Lower bounds from spin-reflection positivity for a triakis tetrahedron in the attractive Hubbard model

The eight sites have one orbital each, and the 18 bonds are 1–2–3–4, 1–3, 1–4, 1–5, 1–6, 1–7, 2–4, 2–5, 2–6, 2–8, 3–5, 3–7, 3–8, 4–6, 4–7 and 4–8. The Hamiltonian is H = −t Σ hᵢⱼ + U Σ nᵢ↑nᵢ↓, where hᵢⱼ = Σσ (c†ᵢσ cⱼσ + h.c.) hops along a bond. Here t = −1 and U = −8, so energies are in units of |t|.

E(N) is the lowest energy of this finite lattice model with N electrons. We certify E(8) and its even neighbours.

Bounds are rounded outwards (lower ones down, upper ones up), unless marked ≈. Differences and percentages come from the printed numbers.

Every multiplet of 8 electrons has a state with four of each spin. Its amplitudes form a 70×70 matrix W, indexed by the up and down occupations a and b. H acts as L(W) = TW + WT + D∘W, where T is the one-body operator for four spinless fermions, ∘ multiplies entries and D(a, b) = −8a·b. So D is minus a Gram matrix.

Replacing a Hermitian W by |W| can't raise that term and changes no other, so some lowest state has W₀ ⪰ 0 (Lieb). If W ≻ 0 and L(W) ⪰ eW, then E(8) tr(W₀W) = tr(W₀L(W)) ≥ e tr(W₀W). This matrix form of Barta's bound needs only 70×70 factorizations for 4,900 amplitudes. The one-electron levels are −1.854, −1.618 (three times), 0.618 (three times) and 4.854. W = 1 has L(W) = 2T − 32, so the lowest four give e ≈ 2×(−6.708) − 32 = −45.416. The best determinant found gives −35.70132 and a converged Lanczos vector −36.78854. Errors below are measured from the latter, as shares of the correlation energy between the two, 1.08722.

The matrix exp(−βT) is a number-projected BCS state, and multiplying its entries by exp(−gD), a Gutzwiller factor, keeps it positive. With tr W² = 1 and δ = 10⁻⁷ added to the diagonal, the largest e and the Rayleigh quotient bracket E(8) (a dash is below −100):

β | g = 0 | g = 0.05 | g = 0.1 | g = 0.2 | g = 0.3
0.1 | [−41.1, −35.0] | [−42.3, −34.3] | [−43.2, −33.6] | [−44.4, −32.7] | [−45.0, −32.3]
0.2 | [−38.4, −36.13] | [−40.0, −35.6] | [−41.4, −34.7] | [−43.4, −33.4] | [−44.5, −32.6]
0.3 | [−57, −36.08] | [−38.3, −36.18] | [−39.9, −35.5] | [−42.5, −33.9] | [−44.0, −32.9]
0.5 | [–, −35.0] | [−42.7, −36.33] | [−38.1, −36.22] | [−41.1, −34.5] | [−43.2, −33.2]
1 | [–, −32.2] | [−58, −35.1] | [−41.9, −36.29] | [−39.8, −35.3] | [−42.1, −33.7]
2 | [–, −30.4] | [−78, −33.7] | [−51, −35.5] | [−45.3, −35.5] | [−44.7, −34.0]

The best lower bound here, at β = 0.5 and g = 0.1, errs by 121%, and the best upper bound, at β = 0.5 and g = 0.05, by 42%. Lanczos vectors grown from W = 1 needn't be positive, so δ is tuned for their lower bounds.

steps | least eigenvalue of W | δ | E(8) ≥ | error | E(8) ≤ | error
4 | 0.005 | 0.03 | −38.45 | 153% | −36.278 | 47%
8 | 0.009 | 0.03 | −38.78 | 183% | −36.698 | 8.3%
12 | 0.005 | 0.01 | −37.35 | 52% | −36.7854 | 0.29%
16 | 0.005 | 3×10⁻⁴ | −36.834 | 4.2% | −36.78853 | 0.00092%

After 53 Lanczos steps, W's eigenvalues begin 0.752, 0.238, 0.238, 0.238 and 0.178. With δ = 10⁻⁷ it proves −36.78856 ≤ E(8) ≤ −36.78854, in 0.02 s. Other sectors go the same way.

N | size of W | free electrons | E(N) ≥ | E(N) ≤ | E(N) − E(N − 2)
2 | 8 | −3.708 | −9.4632 | −9.4631 | –
4 | 28 | −6.944 | −18.7893 | −18.7892 | [−9.3262, −9.3260]
6 | 56 | −10.180 | −27.9299 | −27.9298 | [−9.1407, −9.1405]
8 | 70 | −13.416 | −36.7886 | −36.7885 | [−8.8588, −8.8586]
10 | 56 | −12.180 | −44.8001 | −44.8000 | [−8.0116, −8.0114]
12 | 28 | −10.944 | −52.6142 | −52.6141 | [−7.8142, −7.8140]

So at N = 8 the next pair costs 0.8470 to 0.8474 more than the last, against 4.472 for free electrons.